Raising a lower bound a few operators at a time: 4 electrons in 4 orbitals of carbonyl ylide

Carbonyl ylide (C₂H₄O, SMILES C=[O+][CH2-], with its heavy atoms numbered from the left). Bond lengths in Å: C1–O, O–C3 1.28; C3–H7 1.07. We keep 4 electrons in 4 localized RHF/def2-SVP orbitals, and freeze the other 20. Filled in the mean field: 1 = σ(C3–H7), 2 = p(C1) − p(C3). Empty: 3 = π*(C1–O–C3), 4 = σ*(C3–H7).

Let a_p and b_p remove an up and a down electron from orbital p, and E_pq = a_p†a_q + b_p†b_q. Then H = Σ h_pq E_pq + ½ Σ (pq|rs) (E_pq E_rs − δ_qr E_ps) is defined by these rounded integrals, with h_pq = h_qp and (pq|rs) = (qp|rs) = (rs|pq). Any others are set to zero. That can drop small repulsion integrals. With that and the rounding, this H is only a model of the active space. Energies are in millihartree.
h11 = −2048, h22 = −1252, h33 = −1120, h44 = −1121, h14 = −120, h23 = 248
(11|11) = 712, (11|22) = 328, (11|33) = 333, (11|44) = 647, (22|22) = 374, (22|33) = 383, (22|44) = 323, (33|33) = 447, (33|44) = 333, (44|44) = 643
(12|12) = 23, (13|13) = 18, (14|14) = 152, (23|23) = 133, (24|24) = 13, (34|34) = 13
(11|14) = 12, (11|23) = −134, (22|14) = 61, (33|14) = 68, (44|23) = −129
(12|13) = −20, (12|24) = 14, (12|34) = −14, (13|24) = −13, (13|34) = 13, (14|23) = −38, (24|34) = −13

E₀ is the lowest energy of this finite-basis H for 4 electrons with total spin 0. ⟨H⟩ is linear in the moments γ_pq = ⟨E_pq⟩ and Γ(pq|rs) = ⟨E_pq E_rs⟩ − δ_qr γ_ps, the spin-free one- and two-electron reduced density matrices (RDMs). As H is real, we can take the state to be real, with γ_pq = γ_qp and Γ(pq|rs) = Γ(rs|pq) = Γ(qp|sr). Minimizing ⟨H⟩ over all values of the moments that meet a chosen set of necessary conditions is a semidefinite program, and gives a lower bound (the variational 2-RDM method, or bootstrap).

Our operators are the excitations E_pq, the triplet excitations M_pq = √6 b_p†a_q, the singlet pairs S_pq = b_q a_p + b_p a_q, the triplet pairs T_pq = √6 a_q a_p, the hole pairs S† and T†, and c_p = √2 a_p and c†. The square roots only clear fractions. Averaging a state over all directions of its spin leaves γ and Γ unchanged, so we always do so, for trial states too. Then γ and Γ determine the averages of our operators' products. Normal ordering gives
⟨E_pq†E_rs⟩ = δ_pr γ_qs + Γ(qp|rs)
⟨M_pq†M_rs⟩ = 3δ_pr γ_qs − Γ(qp|rs) − 2Γ(qs|rp)
⟨S_pq†S_rs⟩ = Γ(pr|qs) + Γ(ps|qr)
⟨T_pq†T_rs⟩ = Γ(pr|qs) − Γ(ps|qr)
For holes, add 2δ_pq w_rs + 2δ_rs w_pq − δ_ps w_rq − δ_rq w_ps to each Γ(pq|rs), where w = δ − γ.

The N-representability conditions that we impose are:
- Sum rules, two for the number of electrons and one for the total spin: R = Σ γ_pp − 4, R_pq = Σ_r Γ(pq|rr) − 3γ_pq and V_pq = Σ_r Γ(pr|rq) are zero.
- Box bounds: 0 ≤ γ_pp ≤ 2, 0 ≤ Γ(pp|qq) ≤ 4, and any other γ is within ±1 and Γ within ±2.
- ⟨A†A⟩ ≥ 0 for each single operator A above.
- The square O†O has ⟨O†O⟩ ≥ 0 for every real combination O of the operators in a chosen basis, so that their moment matrix ⟨A†B⟩ is positive semidefinite. It has a block for each type of operator, and the constant 1 counts as type E. Complete blocks give the P (S, T), Q (S†, T†) and G (E, M) conditions.

This H is small enough to diagonalize, so we do that first. To make a trial state, we take the main kets of the exact lowest state, and optimize and round their amplitudes. This trial state, which we don't normalize, gives an upper bound. In its kets, pq creates the singlet pair a_p†b_q† + a_q†b_p†, and pp creates a_p†b_p†.
ψ = 200|11 22⟩ − 64|11 33⟩ − 17|22 44⟩ + 6|33 44⟩ − 5|12 34⟩
Its energy is U ≈ −4306.086, and its correlation energy, counted from its first ket, is 58. The orbitals hold 1.98, 1.81, 0.19 and 0.02 electrons. By the gap we mean U minus the lower bound, and by a gain or loss a rise or fall of the lower bound. We also solve with complete blocks beforehand, and use that bound and E₀ to judge our progress and decide when to stop.

We start with the operators that come nearest to annihilating ψ, those whose ⟨A†A⟩ in ψ is under 0.3 times its average over all states with this number and spin:
Block E: all but the constant, E11, E22, E31, E32, E41 and E42
Block M: all but M21, M23, M31, M32, M41, M42 and M43
Block S: S14, S23, S24, S34, S44
Block S†: S11†, S12†, S13†, S14†, S23†
Block T: all but T12 and T13
Block T†: all but T24† and T34†
Block c: c3, c4
Block c†: c1†, c2†
The bound is then −5084.

At each step we look for single operators or small groups that would rule out the current minimizer, and shortlist them, mainly by cheap estimates that use ψ. We try each candidate by solving again, and keep the one that raises the bound most per operator. Those that we show or work through are picked afterwards: the winner, and a sample that favours large gains and violations. Choices are made before rounding, and ties or very near ties are broken arbitrarily. Gains, losses and computed bounds follow from the rounded gaps, so a very small gain or loss shows as zero. Moments, matrix entries, weights and other diagnostics are each rounded from unrounded values, so they can disagree in the last digits, or show as zero when small. Numbers are computed in floating point unless they are called proved. Proved bounds are rounded outwards, and the windows between them come from the printed numbers, as do percentages. By the minimizer we mean the optimal moments, taken near their analytic centre if they aren't unique.

The dual solution is a certificate: it writes ⟨H⟩ as the bound plus nonnegative terms, such as weighted squares. A term's slack is its value in ψ, so the slacks add up to the gap and show where the bound, or ψ, falls short. In a tight certificate, an operator's square can therefore have a large weight only if the operator nearly annihilates ψ. A certificate's split into squares isn't unique, so squares that we quote in different places can come from different splits.

Step 1. The gap is 778. We try 22 candidates, and show 10.
(a) The minimizer has Γ(13|13) = −2 (0.00 in ψ; coefficient 18 in ⟨H⟩, counting every term with this moment), γ11 = 2, γ33 = 0, Γ(11|33) = 0 and Γ(13|31) = 0. For O = M13 − 0.6 M31,
⟨O†O⟩ = [3γ33 − 2Γ(11|33) − Γ(13|31)] + 0.36[3γ11 − 2Γ(11|33) − Γ(13|31)] + 3.6Γ(13|13) = 0.00 + 2.16 − 7.20 = −5.04, against 2.0 in ψ.
Adding M31 would constrain Γ(14|23), Γ(13|24) and Γ(13|13), whose box-bound terms have slack 148 + 51 + 36 = 235. It gains 206.
(b) The minimizer has Γ(14|14) = −2 (−0.17 in ψ; coefficient 152 in ⟨H⟩), γ44 = 0 and Γ(14|41) = 0. For O = E14 + 0.6 E41,
⟨O†O⟩ = [γ44 + Γ(14|41)] + 0.36[γ11 + Γ(14|41)] + 1.2Γ(14|14) = 0.00 + 0.72 − 2.40 = −1.68, against 0.53 in ψ.
Adding E41 would constrain Γ(14|14) and Γ(14|23), whose box-bound terms have slack 278 + 148 = 426. It gains 412.
Gains from other candidates: E32 → 353; E32 and E41 → 627; M41 → 283; M42 → 196; S11 → 286; S12 → 103; S33† → 36; S44† → 287.
We keep E41, which moves an electron from σ(C3–H7) to σ*(C3–H7).

In tables, O combines the new operators, and perhaps some already in the basis, so that its square has a negative average at the minimizer.

Step 2. The gap is 366. We try 30 candidates, and show 9.
Terms with most slack, taking at most one from each block: 133(2 + Γ(23|23)) has 189; 26(2 − Γ(13|24)) has 51; the square of E23 − 0.81 E14 − 0.37 E41 − 0.13 E44 + … with weight 124 has 45.
The off-diagonal moments that lower the minimizer's energy most, relative to ψ, are Γ(23|23) = −2 (−0.58 in ψ; coefficient 133 in ⟨H⟩), Γ(13|24) = 2 (0.05 in ψ; coefficient −26 in ⟨H⟩) and Γ(13|13) = −2 (0.00 in ψ; coefficient 18 in ⟨H⟩).
The minimizer has Γ(13|24) = 2 (0.05 in ψ; coefficient −26 in ⟨H⟩), Γ(11|22) = 3.85, Γ(12|21) = −1.91, Γ(14|23) = 0.45, Γ(33|44) = 0.04 and Γ(34|43) = −0.01. For O = S34 − 0.7 S12,
⟨O†O⟩ = [Γ(33|44) + Γ(34|43)] + 0.49[Γ(11|22) + Γ(12|21)] − 1.4[Γ(13|24) + Γ(14|23)] = 0.03 + 0.95 − 3.43 = −2.45, against 0.76 in ψ.
Adding S12 would constrain Γ(13|24), whose box-bound term has slack 51. It gains 54.
Other candidates:
add | O | ⟨O†O⟩ | in ψ | gain
E32 | E23 + 0.6 E32 | −1.6 | 0.14 | 215
M23, M32 | M23 − 0.6 M32 | −5.1 | 0.43 | 247
M31 | M13 − 0.6 M31 | −5.1 | 2.0 | 90
M42 | M24 − 0.6 M42 | −5.1 | 2.0 | 78
S11, S22, S33 | S33 + 0.5 S11 + 0.5 S22 | −6.1 | 1.1 | 257
S22 | S44 + 0.6 S22 | −3.4 | 1.3 | 25
S22, S33 | S33 + 0.6 S22 | −3.4 | 0.28 | 214
S22†, S33† | S22† + 0.6 S33† | −3.4 | 0.28 | 225
We keep E32, which moves an electron from p(C1) − p(C3) to π*(C1–O–C3). To see why E23 and E32 go together, note that E23|11 33⟩ = E32|11 22⟩. These kets have amplitudes −64 and 200 in ψ, so they cancel in E23 + 0.32 E32. Its square averages to 0.0013 in ψ, against 0.19 for E23 alone. The new certificate has E32 in the square of E23 + 0.48 E32 − 0.4 E14 − 0.28 E44 + …, with weight 138, and its cross terms with E32 supply all of the coefficient 133 of Γ(23|23) in ⟨H⟩.

Step 3. The gap is 151.4. We try 29 candidates.
Slack in each block or other part of the certificate, leaving out any that rounds to zero: box bounds 117, single operators 9, E 18, M 3, S 3, S† 1.
Terms with most slack: 26(2 − Γ(13|24)) has 51; 18(2 + Γ(13|13)) has 36.
As a check, we then solve for each operator not yet in block E, with these gains: the constant → 0.4; E11 → 0.3; E22 → 0.6; E31 → 81.0; E42 → 70.8.
And for each not yet in block M: M21 → 0.3; M23 → 1.3; M31 → 71.3; M32 → 46.8; M41 → 7.1; M42 → 59.8; M43 → 0.7.
And for each not yet in block S: S11 → 10.9; S12 → 47.4; S13 → 0.0; S22 → 25.6; S33 → 0.3.
And for each not yet in block S†: S22† → 0.9; S24† → 0.0; S33† → 34.6; S34† → 45.7; S44† → 11.3.
And for each not yet in block T: T12 → 28.2; T13 → 0.0.
And for each not yet in block T†: T24† → 0.0; T34† → 28.2.
And for each not yet in block c: c1 → 0.0; c2 → 0.1.
And for each not yet in block c†: c3† → 0.1; c4† → 0.0.
The best of these is also the best of our candidates. We keep E31, which moves an electron from σ(C3–H7) to π*(C1–O–C3).

Step 4. The gap is 70.4. We try 23 candidates, and show 7.
Slack by part: box bounds 30, single operators 10, E 24, M 2, S 3, S† 1.
Terms with most slack: 13(2 + Γ(24|24)) has 26; the square of E14 − 0.25 E23 + 0.22 E41 − 0.15 E32 + … with weight 330 has 13.
The minimizer has Γ(24|24) = −2 (0.00 in ψ; coefficient 13 in ⟨H⟩), γ22 = 1.77, γ44 = 0.06 and Γ(24|42) = 0.00. For O = E24 + 0.7 E42,
⟨O†O⟩ = [γ44 + Γ(24|42)] + 0.49[γ22 + Γ(24|42)] + 1.4Γ(24|24) = 0.06 + 0.87 − 2.80 = −1.87, against 0.88 in ψ.
Adding E42 would constrain Γ(24|24), whose box-bound term has slack 26. It gains 27.7.
Other candidates:
add | O | ⟨O†O⟩ | in ψ | gain
E11 | E23 + 0.5 E32 − 0.3 E11 | −0.38 | 0.42 | 1.9
E22 | E23 + 0.5 E32 − 0.3 E22 | −0.35 | 0.39 | 1.5
M42 | M24 − 0.7 M42 | −5.8 | 2.7 | 25.3
S11 | S44 + 0.2 S11 | −0.18 | 0.052 | 11.6
S22 | S44 + 0.7 S22 | −4.1 | 1.8 | 26.0
S22†, S44† | S22† + 0.6 S44† | −3.4 | 1.8 | 37.2
We keep E42, which moves an electron from p(C1) − p(C3) to σ*(C3–H7).

If a square averages to −v at the minimizer, forcing it up to zero should raise the bound by about kv²/2, where k is its stiffness. A new operator often gains more than that, since it allows other squares too. One extra solve gives the stiffness of every square: 1/k = gᵀ(∇²Φ)⁻¹g, where g is the gradient of that average with respect to the independent moments, and Φ = −μ Σ log det is the interior-point solver's barrier, summed over the blocks and scalar inequalities, at the central path's point with μ = gap/200. These estimates can be a poor guide, so we leave them out at steps where box bounds account for much of the gap, and out of a step's table, or its set of worked examples, if that has an estimate far above the gap.

Step 5. The gap is 42.7. We try 22 candidates, and show 7.
(a) The minimizer has Γ(14|14) = −0.42 (−0.17 in ψ; coefficient 152 in ⟨H⟩), Γ(11|11) = 1.89 (1.98 in ψ), γ11 = 1.941, γ44 = 0.06 and Γ(44|44) = 0.00. For O = S11† + 0.2 S44†,
⟨O†O⟩ = [4 − 4γ11 + 2Γ(11|11)] + 0.04[4 − 4γ44 + 2Γ(44|44)] + 0.8Γ(14|14) = 0.016 + 0.150 − 0.336 = −0.170, against 0.052 in ψ.
Adding S44† would give the enlarged matrix the lowest eigenvalue −0.17, whose eigenvector's square has stiffness 560, which suggests a gain of 8.1. It gains 11.0.
(b) The minimizer has Γ(23|23) = −0.91 (−0.58 in ψ; coefficient 133 in ⟨H⟩), Γ(22|33) = 0.20 (0.00 in ψ), γ22 = 1.78, γ33 = 0.22 and Γ(23|32) = 0.20. For O = M23 − 0.5 M32,
⟨O†O⟩ = [3γ33 − 2Γ(22|33) − Γ(23|32)] + 0.25[3γ22 − 2Γ(22|33) − Γ(23|32)] + 3Γ(23|23) = 0.06 + 1.19 − 2.73 = −1.48, against 0.18 in ψ.
Adding M23 and M32 would give eigenvalue −1.3 and stiffness 16, so we expect 14. They gain 17.1, and separately they gain 0.1 and 0.0.
Gains from other candidates: the constant → 0.5; S11 → 10.4; S11, S22 and S33 → 31.2; S33 → 0.4; S22† and S33† → 21.1.
We keep S44†, which puts a singlet pair into σ*(C3–H7). Note that S11†|22 44⟩ = S44†|11 22⟩. These kets have amplitudes −17 and 200 in ψ, so they cancel in S11† + 0.085 S44†. Its square averages to 0.00003 in ψ, against 0.029 for S11† alone. The new certificate has S44† in the square of S11† + 0.13 S44† − 0.12 S14† + …, with weight 179, and its cross terms with S44† supply 96 of the coefficient 152 of Γ(14|14) in ⟨H⟩.

Step 6. The gap is 31.7. We try 22 candidates, and show 10.
(a) The minimizer has Γ(14|14) = −0.26 (−0.17 in ψ; coefficient 152 in ⟨H⟩), Γ(44|44) = 0.005 (0.015 in ψ) and Γ(11|11) = 1.95. For O = S44 + 0.1 S11,
⟨O†O⟩ = 2Γ(44|44) + 0.02Γ(11|11) + 0.4Γ(14|14) = 0.010 + 0.039 − 0.104 = −0.055, against 0.0008 in ψ.
Adding S11 would give eigenvalue −0.059 and stiffness 1900, so we expect 3.3. It gains 4.2.
(b) The minimizer has Γ(23|23) = −0.90 (−0.58 in ψ; coefficient 133 in ⟨H⟩), Γ(22|22) = 1.56 (1.81 in ψ), γ22 = 1.78, γ33 = 0.22 and Γ(33|33) = 0. For O = S22† + 0.5 S33†,
⟨O†O⟩ = [4 − 4γ22 + 2Γ(22|22)] + 0.25[4 − 4γ33 + 2Γ(33|33)] + 2Γ(23|23) = 0.00 + 0.78 − 1.80 = −1.02, against 0.12 in ψ.
Adding S22† and S33† would give eigenvalue −1.0 and stiffness 34, so we expect 17. They gain 20.9, and separately they gain 1.2 and 1.3.
(c) The minimizer has Γ(22|33) = 0.20 (0.00 in ψ) and Γ(23|32) = 0.20. For O = M23 − 0.5 M32,
⟨O†O⟩ = [3γ33 − 2Γ(22|33) − Γ(23|32)] + 0.25[3γ22 − 2Γ(22|33) − Γ(23|32)] + 3Γ(23|23) = 0.06 + 1.19 − 2.70 = −1.45, against 0.18 in ψ.
Adding M23 and M32 would give eigenvalue −1.2 and stiffness 20, so we expect 14. They gain 17.0, though neither helps alone.
Gains from other candidates: E11 and E22 → 6.9; M21 → 0.7; M31 → 1.8; M31 and M42 → 2.7; M43 → 0.2; S22 → 0.3; S22 and S33 → 19.5.
We keep S22† and S33†. Note that S22†|11 33⟩ = S33†|11 22⟩. These kets have amplitudes −64 and 200 in ψ, so they cancel in S22† + 0.32 S33†. Its square averages to less than 0.0001 in ψ, against 0.37 for S22† alone. The new certificate has S33† in the square of S22† + 0.31 S33† − 0.16 S14† + 0.06 S11† + …, with weight 99, and its cross terms with S33† supply 124 of the coefficient 133 of Γ(23|23) in ⟨H⟩.

Step 7. The gap is 10.78. We try 22 candidates, and show 10.
Terms with most slack: the square of M34 + 0.53 M24 + … with weight 66 has 2.7; the square of E14 − 0.14 E44 + 0.13 E41 − 0.1 E23 + … with weight 338 has 2.7; the square of S12† − 0.51 S13† with weight 95 has 0.9.
(a) The minimizer has Γ(33|44) = 0.06 (0.01 in ψ) and Γ(22|44) = 0.049 (0.028 in ψ). For A = E44, B = E33, C = E11 and D = E22,
⟨A†A⟩ = γ44 + Γ(44|44) = 0.050
⟨A†B⟩ = Γ(33|44) = 0.057, ⟨B†B⟩ = γ33 + Γ(33|33) = 0.34
⟨A†C⟩ = Γ(11|44) = 0.001, ⟨B†C⟩ = Γ(11|33) = 0.337, ⟨C†C⟩ = γ11 + Γ(11|11) = 3.91
⟨A†D⟩ = Γ(22|44) = 0.049, ⟨B†D⟩ = Γ(22|33) = 0, ⟨C†D⟩ = Γ(11|22) = 3.591, ⟨D†D⟩ = γ22 + Γ(22|22) = 3.63
So O = A − 0.9B + 0.8C − 0.8D has ⟨O†O⟩ = −0.11, against 0.005 in ψ.
Adding E11 and E22 would give eigenvalue −0.048 and stiffness 4100, so we expect 4.7. They gain 5.53, and separately they gain 0.16 and 0.13.
(b) The minimizer has Γ(14|14) = −0.25 (−0.17 in ψ; coefficient 152 in ⟨H⟩), Γ(11|11) = 1.95 and Γ(44|44) = 0.011. For O = S44 + 0.1 S11,
⟨O†O⟩ = 2Γ(44|44) + 0.02Γ(11|11) + 0.4Γ(14|14) = 0.022 + 0.039 − 0.100 = −0.039, against 0.0008 in ψ.
Adding S11 would give eigenvalue −0.043 and stiffness 1800, so we expect 1.7. It gains 2.65.
(c) The minimizer has Γ(13|24) = 0.20 (0.05 in ψ; coefficient −26 in ⟨H⟩) and Γ(14|23) = 0.13 (0.05 in ψ; coefficient −76 in ⟨H⟩). For A = S12† and B = S34†,
⟨A†A⟩ = 2 − γ11 − γ22 + Γ(11|22) + Γ(12|21) = 0.011
⟨A†B⟩ = Γ(13|24) + Γ(14|23) = 0.33, ⟨B†B⟩ = 2 − γ33 − γ44 + Γ(33|44) + Γ(34|43) = 1.83
So O = A − 0.2B has ⟨O†O⟩ = −0.048, against 0.041 in ψ.
Adding S34† would give eigenvalue −0.057 and stiffness 1000, so we expect 1.6. It gains 3.58.
Gains from other candidates: the constant and E22 → 5.53; M23 and M32 → 0.51; M23, M32 and M41 → 1.70; M31 → 0.22; M41 → 0.04; M42 → 0.71; S33 → 0.15.
We keep S34†, which puts a singlet pair into π*(C1–O–C3) and σ*(C3–H7). Note that S12†|12 34⟩ = −2 S34†|11 22⟩. These kets have amplitudes −5 and 200 in ψ, so they cancel in S12† − 0.05 S34†. Its square averages to 0.0014 in ψ, against 0.0061 for S12† alone. The new certificate has S34† in the square of S12† − 0.47 S13† − 0.07 S34†, with weight 155, and its cross terms with S34† supply −21 of the coefficient −26 of Γ(13|24) in ⟨H⟩.

Step 8. The gap is 7.20. We try 21 candidates, and show 11.
Slack by part: single operators 0.3, E 1.7, M 2.6, S 0.2, S† 2.1, T 0.1, T† 0.2.
Terms with most slack: the square of M34 + 0.56 M24 + … with weight 64 has 2.6; the square of S11† + 0.31 S22† − 0.15 S14† + 0.13 S44† + … with weight 145 has 1.1; the square of E14 − 0.12 E23 + 0.12 E41 − 0.08 E32 + … with weight 292 has 0.9.
(a) The minimizer has Γ(14|14) = −0.24 (−0.17 in ψ; coefficient 152 in ⟨H⟩), Γ(11|11) = 1.97 and Γ(44|44) = 0.011. For O = S44 + 0.1 S11,
⟨O†O⟩ = 2Γ(44|44) + 0.02Γ(11|11) + 0.4Γ(14|14) = 0.022 + 0.039 − 0.096 = −0.035, against 0.0008 in ψ.
Adding S11 would give eigenvalue −0.034 and stiffness 1900, so we expect 1.1. It gains 1.77.
(b) The minimizer has Γ(33|44) = 0.037 (0.005 in ψ) and Γ(22|44) = 0.042 (0.028 in ψ). For A = E44, B = E11, C = E22 and D = E33,
⟨A†A⟩ = γ44 + Γ(44|44) = 0.042
⟨A†B⟩ = Γ(11|44) = 0.001, ⟨B†B⟩ = γ11 + Γ(11|11) = 3.938
⟨A†C⟩ = Γ(22|44) = 0.042, ⟨B†C⟩ = Γ(11|22) = 3.584, ⟨C†C⟩ = γ22 + Γ(22|22) = 3.623
⟨A†D⟩ = Γ(33|44) = 0.037, ⟨B†D⟩ = Γ(11|33) = 0.356, ⟨C†D⟩ = Γ(22|33) = 0, ⟨D†D⟩ = γ33 + Γ(33|33) = 0.359
So O = A + 0.8B − 0.8C − 0.8D has ⟨O†O⟩ = −0.057, against 0.0013 in ψ.
Adding E11 and E22 would give eigenvalue −0.027 and stiffness 4500, so we expect 1.6. They gain 3.35, and separately they gain 0.00 and 0.01.
Gains from other candidates: the constant and E11 → 3.35; the constant and E22 → 3.35; M23 and M32 → 0.39; M23 and M41 → 0.11; M41 → 0.01; M43 → 0.06; S11, S22 and S33 → 3.62; S22 and S33 → 2.22; S33 → 0.06.
We keep S11, which takes a singlet pair from σ(C3–H7). Note that S44|22 44⟩ = S11|11 22⟩. These kets have amplitudes −17 and 200 in ψ, so they cancel in S44 + 0.085 S11. Its square averages to 0.00003 in ψ, against 0.029 for S44 alone. The new certificate has S11 in the square of S44 − 0.22 S14 + 0.1 S11 + …, with weight 120, and its cross terms with S11 supply 48 of the coefficient 152 of Γ(14|14) in ⟨H⟩.

Step 9. The gap is 5.43. We try 22 candidates, and show 11.
(a) The minimizer has Γ(24|24) = −0.07 (0.00 in ψ; coefficient 13 in ⟨H⟩), Γ(34|34) = −0.013 (0.000 in ψ; coefficient 13 in ⟨H⟩), Γ(22|22) = 1.81, Γ(23|23) = −0.576, Γ(33|33) = 0.182 and Γ(44|44) = 0.020. For O = S33 + 0.8 S44 + 0.3 S22,
⟨O†O⟩ = 2Γ(33|33) + 1.28Γ(44|44) + 0.18Γ(22|22) + 3.2Γ(34|34) + 1.2Γ(23|23) + 0.96Γ(24|24) = 0.364 + 0.026 + 0.326 − 0.042 − 0.691 − 0.067 = −0.084, against 0.020 in ψ.
Adding S22 and S33 would give eigenvalue −0.082 and stiffness 190, so we expect 0.64. They gain 1.85, and separately they gain 0.28 and 0.14.
(b) The minimizer has Γ(22|23) = −0.051 (0.00 in ψ; coefficient 0 in ⟨H⟩), Γ(22|33) = 0.0009 and Γ(23|32) = 0.0009. For O = S23 + 0.03 S22,
⟨O†O⟩ = [Γ(22|33) + Γ(23|32)] + 0.0018Γ(22|22) + 0.12Γ(22|23) = 0.00180 + 0.00326 − 0.00612 = −0.00106, against 0.0044 in ψ.
Adding S22 would give eigenvalue −0.0082 and stiffness 4300, so we expect 0.14. It gains 0.28.
(c) The minimizer has γ44 = 0.0250 (0.017 in ψ), Γ(11|11) = 1.971 (1.981 in ψ), γ11 = 1.9750 and Γ(11|44) = 0.0001. For O = E44 + 0.94 E11 − 1.9,
⟨O†O⟩ = [γ44 + Γ(44|44)] + 0.8836[γ11 + Γ(11|11)] + 3.61 + 1.88Γ(11|44) − 3.8γ44 − 3.572γ11 = 0.0450 + 3.4867 + 3.6100 + 0.0002 − 0.0950 − 7.0547 = −0.0078, against 0.00047 in ψ.
Adding the constant and E11 would give eigenvalue −0.0068 and stiffness 26000, so we expect 0.60. They gain 1.83, and separately they gain 0.09 and 0.07.
Gains from other candidates: E11 and E22 → 1.83; E22 → 0.11; M21 → 0.01; M23 → 0.02; M23, M32 and M41 → 1.17; M31 and M42 → 0.09; M32 → 0.05; M43 → 0.02.
We keep S22 and S33. The new certificate has S22 in the square of S23 + 0.87 S33 + 0.28 S22 + 0.13 S44 + …, with weight 57, and its cross terms with S22 supply 55 of the coefficient 133 of Γ(23|23) in ⟨H⟩.

Step 10. The gap is 3.58. We try 18 candidates, and show 6.
(a) The minimizer has Γ(33|44) = 0.036 (0.005 in ψ) and Γ(11|22) = 3.622 (3.596 in ψ). For A = E11, B = E22, C = E33 and D = E44,
⟨A†A⟩ = γ11 + Γ(11|11) = 3.9584
⟨A†B⟩ = Γ(11|22) = 3.6221, ⟨B†B⟩ = γ22 + Γ(22|22) = 3.6230
⟨A†C⟩ = Γ(11|33) = 0.3388, ⟨B†C⟩ = Γ(22|33) = 0.0016, ⟨C†C⟩ = γ33 + Γ(33|33) = 0.3721
⟨A†D⟩ = Γ(11|44) = 0.0007, ⟨B†D⟩ = Γ(22|44) = 0.0052, ⟨C†D⟩ = Γ(33|44) = 0.0355, ⟨D†D⟩ = γ44 + Γ(44|44) = 0.0385
So O = A − B − C + D has ⟨O†O⟩ = −0.0066, against 0 in ψ.
Adding E11 and E22 would give eigenvalue −0.0032 and stiffness 18000, so we expect 0.09. They gain 0.33, and separately they gain 0.02 and 0.02.
(b) The minimizer has Γ(13|24) = 0.13 (0.05 in ψ; coefficient −26 in ⟨H⟩) and Γ(12|34) = 0.026 (0.036 in ψ; coefficient −28 in ⟨H⟩). For A = M23, B = M14 and C = M32,
⟨A†A⟩ = 3γ33 − 2Γ(22|33) − Γ(23|32) = 0.56
⟨A†B⟩ = −2Γ(12|34) − Γ(14|32) = −0.025, ⟨B†B⟩ = 3γ44 − 2Γ(11|44) − Γ(14|41) = 0.06
⟨A†C⟩ = −3Γ(23|23) = 1.73, ⟨B†C⟩ = −2Γ(13|24) − Γ(14|23) = −0.33, ⟨C†C⟩ = 3γ22 − 2Γ(22|33) − Γ(23|32) = 5.43
So O = A − 0.9B − 0.4C has ⟨O†O⟩ = −0.10, against 0.075 in ψ.
Adding M23 and M32 would give eigenvalue −0.053 and stiffness 390, so we expect 0.55. They gain 0.44, and separately they gain 0.00 and 0.00.
Gains from other candidates: M23, M32 and M41 → 0.98; M32 and M41 → 0.78; M41 → 0.01; S12 → 0.19.
We keep M32 and M41. The new certificate has M41 in the square of M14 − 0.09 M41 + 0.06 M44 + 0.05 M32 + …, with weight 76, and its cross terms with M41 supply 40 of the coefficient 152 of Γ(14|14) in ⟨H⟩.

Step 11. The gap is 2.804. We try 9 candidates, and show 5.
add | lowest eigenvector of the enlarged matrix | eigenvalue −v | eigenvector's square in ψ | k | kv²/2 | gain
1, E11 | 0.4 E44 + 0.4 E11 − 0.2 E23 − 0.8 + … | −0.0018 | 0.00020 | 360000 | 0.58 | 1.086
1, E22 | 0.4 E33 + 0.4 E22 + 0.2 E23 − 0.8 + … | −0.0018 | 0.00029 | 290000 | 0.47 | 1.086
E11, E22 | 0.5 E44 + 0.5 E11 − 0.5 E22 − 0.5 E33 + … | −0.0089 | 0.00007 | 17000 | 0.67 | 1.086
M23 | 0.7 M14 − 0.6 M23 + 0.2 M32 − 0.09 M41 + … | −0.033 | 0.0028 | 370 | 0.20 | 0.204
S12 | 0.9 S34 − 0.3 S24 − 0.1 S12 | −0.0023 | 0.0067 | 9400 | 0.025 | 0.026
We keep the constant and E11. The sum E11 + E44 counts the electrons in σ(C3–H7) and σ*(C3–H7) together, and that number fluctuates much less than its parts: its variance is 0 in ψ, against 0.031 for E11 alone. The new certificate has E11 in the square of E11 + E44 − 0.21 E14 − 2 + …, with weight 313, and its cross terms with E11 supply −132 of the coefficient −240 of γ14 in ⟨H⟩.

With 15 operators added, the bound is −4307.804 and the gap is 1.718. We stop here, because little is left to gain in this way.

To judge what completing one block would gain, we can add up kv²/2 over the negative eigenvectors that it would have at the last minimizer:
block | lowest eigenvalue | Σ kv²/2 | gain
E | 0 | 0 | 0.000
M | −0.029 | 0.052 | 0.087
S | −0.0011 | 0.015 | 0.022
S† | −0.000048 | <0.001 | 0.003
T | 0 | 0 | 0.000
T† | 0 | 0 | 0.000
Completing every block, which gives all of P, Q and G, would leave a gap of 1.599. Adding the T1 and T2 conditions as well, ⟨O†O + OO†⟩ ≥ 0 for every cubic O, would leave 0.190.

For a proof in whole numbers, we take the conditions that we chose, and leave out operators or split blocks wherever that loses little. We then search for whole numbers near their sum-of-squares certificate for 100⟨H⟩, by lattice reduction and simulated annealing, having found nothing good enough for 20⟨H⟩ or 40⟨H⟩. Each Gram matrix Z below is given by its lower triangle. It is positive semidefinite, since in Gaussian elimination every pivot is positive, and so Σ Z_AB ⟨A†B⟩ ≥ 0.

1: 109433
E14: 8645 36324
E44: −55094 −4287 27753
E11: −54755 −4290 27567 27397
E23: 22835 −3549 −11580 −11434 7899
E32: 7037 −2395 −3573 −3525 2678 949
E41: 93 3364 −39 −43 −537 −289 318
E33: 39 665 −20 −19 −84 −50 62 14
Pivots: 109433, 35641, 16, 0.18, 1983, 0.06, 0.17, 0.58

E12: 2830
E34: 2612 2764
E21: −754 −768 219
E43: −708 −698 198 185
Pivots: 2830, 353, 3.4, 2.2

M14: 14514
M44: 1512 6423
M33: 73 2610 2593
M11: 1371 1348 −388 1144
M41: −1274 −126 0 −124 112
M32: 432 35 −8 41 −38 13
Pivots: 14514, 6265, 1512, 252, 0.12, 0.05

S33: 2440
S14: 455 2098
S23: −312 −1512 1858
S44: 630 420 −569 408
S22: 781 150 −102 202 250
S11: 106 60 −50 43 34 6
Pivots: 2440, 2013, 768, 105, 0.005, 0.04

S22†: 3719
S14†: 550 1946
S11†: 918 827 1734
S23†: −427 −1243 −950 1345
S33†: 1205 195 344 −162 392
S44†: 123 72 164 −81 44 16
Pivots: 3719, 1865, 1251, 417, 0.11, 0.006

S12†: 6567
S13†: −688 102
S34†: −436 46 29
Pivots: 6567, 30, 0.05

T14†: 3228
T23†: −1455 2424
Pivots: 3228, 1768

Sum rules: −61008 R + 13583 R11 + 12200 R14 + 12650 R22 + 4576 R23 + 18877 R33 + 19630 R44 − 5428 V11 + 2800 V14 − 1888 V22 − 2460 V23 + 5574 V33 + 3188 V44
Subtract the averages of all these from 100⟨H⟩. For example, these coefficients of 100⟨H⟩ split as follows:
Γ(12|21): 2300 = 3049 (E) + 6567 (S†) − 7316 (sum rules)
Γ(13|31): 1800 = 1552 (M) + 102 (S†) + 146 (sum rules)
Γ(14|14): 15200 = 6728 (E) + 7644 (M) + 172 (S) + 656 (S†)
Γ(14|23): −7600 = −5864 (E) − 864 (M) − 872 (S†)
Γ(23|23): 13300 = 5356 (E) + 3124 (S) + 4820 (S†)
The remainder is −430799 + 57γ44 + 1029Γ(11|44) + 1172Γ(22|33) + 20Γ(22|44) + 24Γ(33|44), which by the box bounds is at least −430799.
So E₀ ≥ −430799/100. The computed bound was −4307.804, so this shorter proof gives up 0.186.

With the trial state, we have proved −4307.990 ≤ E₀ ≤ −4306.086, a window of 1.904, or 3.3% of ψ's correlation energy. Our earlier diagonalization gave E₀ ≈ −4306.271, so the lower bound is off by 1.719 and the upper by 0.185.